Building a superpotential for the Morse potential, one function at a time

In the continuum in three dimensions, H = −∇² + V(r) (ħ = 1, mass ½), with V(r) = 300(2e^(−2r) − 2e^(−r)). Bound the lowest level E with ℓ = 0 and with ℓ = 1 by factorizing H. Errors are relative to the binding energy.

Bounds are rounded outwards (lower ones down, upper ones up). Errors come from the printed numbers, unless stated otherwise.

For ℓ = 0 and any φ(r), let A = d/dr − 1/r + φ. On reduced radial functions H = A†A + L, where L = V + φ′ + 2φ/r − φ², so E ≥ inf L (Barta), as A†A ≥ 0. If the solution of Au = 0 has a finite norm and energy, it gives the upper bound ⟨L⟩. Maximizing inf L is a convex problem. Of 27 candidate terms, each step adds the one that does best and can be rounded and proved in interval arithmetic, with near ties going to the shorter formula. A few of the others, picked by rank, are compared with it, using unrounded and uncertified optima. The tables give each step's bounds, L at a few radii, and the time to round and prove the lower bound. Errors are measured from the middle of the node count's interval.

1. Alone, r/√(4 + r²) leaves an error of 5.8%. Using r/(4 + r²) instead would make it about the same, and using r e^(−0.25r²) instead would make it about the same. With φ = 6r/√(4 + r²), L = 18/√(4 + r²) − 36r²/(4 + r²) − 6r²/(4 + r²)^(3/2) − 600e^(−r) + 600e^(−2r) ≥ −146, tightest at r ≈ 0.74. Here u = r exp(−6√(4 + r²)).
2. Adding r e^(−4r²) removes 81% of the error. That gain would be 82% as large with r/(0.04 + r²), under 1% with 1/√r and under 1% with a constant. With φ = 7.6r/√(4 + r²) − 15.6r e^(−4r²), L = 22.8/√(4 + r²) − 57.76r²/(4 + r²) − 7.6r²/(4 + r²)^(3/2) − 600e^(−r) + 600e^(−2r) − 46.8e^(−4r²) + 124.8r²e^(−4r²) + 237.12r²e^(−4r²)/√(4 + r²) − 243.36r²e^(−8r²) ≥ −139.5, tightest at r ≈ 0.45 and 0.87. Here u = r exp(−7.6√(4 + r²) − 1.95e^(−4r²)).
3. Adding r e^(−2r) removes 53% of the error. That gain would be 96% as large with r e^(−r²), under 1% with 1/√r and under 1% with a constant. With φ = 11.7r/√(4 + r²) − 9r e^(−4r²) − 11.06r e^(−2r), φ′ = 46.8/(4 + r²)^(3/2) + (72r² − 9)e^(−4r²) + 11.06(2r − 1)e^(−2r) and L ≥ −138.7, tightest at r ≈ 0.51 and 0.88.
4. Adding r/(1 + r²) removes 83% of the error. That gain would be 92% as large with r/√(0.25 + r²). With φ = −6r/√(4 + r²) + 7r e^(−4r²) − 78.3r e^(−2r) + 33.64r/(1 + r²), φ′ = −24/(4 + r²)^(3/2) + (7 − 56r²)e^(−4r²) + 78.3(2r − 1)e^(−2r) − 33.64(1 + r)(r − 1)/(1 + r²)² and L ≥ −138.11, tightest at r ≈ 0.37, 0.64 and 0.98.
5. Adding r/√(0.04 + r²) removes 84% of the error. That gain would be 96% as large with r e^(−5r). With φ = 19.8r/√(4 + r²) + r e^(−4r²) − 10.1r e^(−2r) + 9.08r/(1 + r²) − 8.4757r/√(0.04 + r²), φ′ = 79.2/(4 + r²)^(3/2) + (1 − 8r²)e^(−4r²) + 10.1(2r − 1)e^(−2r) − 9.08(1 + r)(r − 1)/(1 + r²)² − 42.3785/(1 + 25r²)^(3/2) and L ≥ −138.01, tightest at r ≈ 0.41, 0.71 and 1.1.

A validated node count gives −137.990615 < E < −137.990613.
step | lower | error | upper | error | L(0.3) | L(0.54) | L(0.75) | L(0.97) | L(1) | time
1 | −146 | 5.8% | −132.5 | 4.0% | −107.2 | −139.8 | −145.9 | −140.5 | −139.2 | 20 ms
2 | −139.5 | 1.1% | −137.63 | 0.26% | −133.4 | −138.8 | −138.9 | −138.8 | −138.3 | 60 ms
3 | −138.7 | 0.51% | −137.896 | 0.069% | −130.74 | −138.66 | −138.45 | −138.48 | −138.30 | 0.1 s
4 | −138.11 | 0.087% | u ∉ L² | – | −137.90 | −138.07 | −138.07 | −138.09 | −138.09 | 0.2 s
5 | −138.01 | 0.014% | −137.99024 | 0.00027% | −137.815 | −137.998 | −138.008 | −138.003 | −138.005 | 0.3 s

Refitting without one term multiplies the final unrounded error by 4.6 (r/√(4 + r²)), 4.1 (r e^(−4r²)), 19 (r e^(−2r)), 38 (r/(1 + r²)) and 5.9 (r/√(0.04 + r²)). At step 5 the dual optimum (uncertified), the lowest-energy distribution that these terms can't rule out, puts probabilities 0.16, 0.63 and 0.21 at r ≈ 0.41, 0.73 and 1.1. Its ⟨r⟩ ≈ 0.757 and ⟨V⟩ ≈ −144 compare with the true 0.757 and −144.

For ℓ = 1, L = V + φ′ + 4φ/r − φ².

1. Alone, r/√(4 + r²) leaves an error of 4.2%. Using r/(4 + r²) instead would make it 1.1 times as large, and using r e^(−0.25r²) instead would make it 1.1 times as large. With φ = 8r/√(4 + r²), L = 40/√(4 + r²) − 64r²/(4 + r²) − 8r²/(4 + r²)^(3/2) − 600e^(−r) + 600e^(−2r) ≥ −139.3, tightest at r ≈ 0.78. Here u = r² exp(−8√(4 + r²)).
2. Adding r e^(−4r²) removes 75% of the error. That gain would be 71% as large with r/(0.04 + r²). With φ = 9r/√(4 + r²) − 11.9r e^(−4r²), L = 45/√(4 + r²) − 81r²/(4 + r²) − 9r²/(4 + r²)^(3/2) − 600e^(−r) + 600e^(−2r) − 59.5e^(−4r²) + 95.2r²e^(−4r²) + 214.2r²e^(−4r²)/√(4 + r²) − 141.61r²e^(−8r²) ≥ −135.1, tightest at r ≈ 0.45 and 0.87. Here u = r² exp(−9√(4 + r²) − 1.4875e^(−4r²)).
3. Adding r e^(−r²) removes 56% of the error. That gain would be 94% as large with r e^(−2r). With φ = 11.58r/√(4 + r²) − 10r e^(−4r²) − 2.23r e^(−r²), φ′ = 46.32/(4 + r²)^(3/2) + (80r² − 10)e^(−4r²) + 2.23(2r² − 1)e^(−r²) and L ≥ −134.33, tightest at r ≈ 0.49 and 0.90.

A validated node count gives −133.7139 < E < −133.7138.
step | lower | error | upper | error | L(0.3) | L(0.59) | L(0.79) | L(1) | time
1 | −139.3 | 4.2% | −131.8 | 1.4% | −96.9 | −134.5 | −139.3 | −135.2 | 20 ms
2 | −135.1 | 1.0% | −133.41 | 0.23% | −129.9 | −134.2 | −134.8 | −134.0 | 60 ms
3 | −134.33 | 0.46% | −133.677 | 0.028% | −127.36 | −133.96 | −134.08 | −134.01 | 0.1 s

These factorizations alone put the excitation energy between 3.66 and 4.34.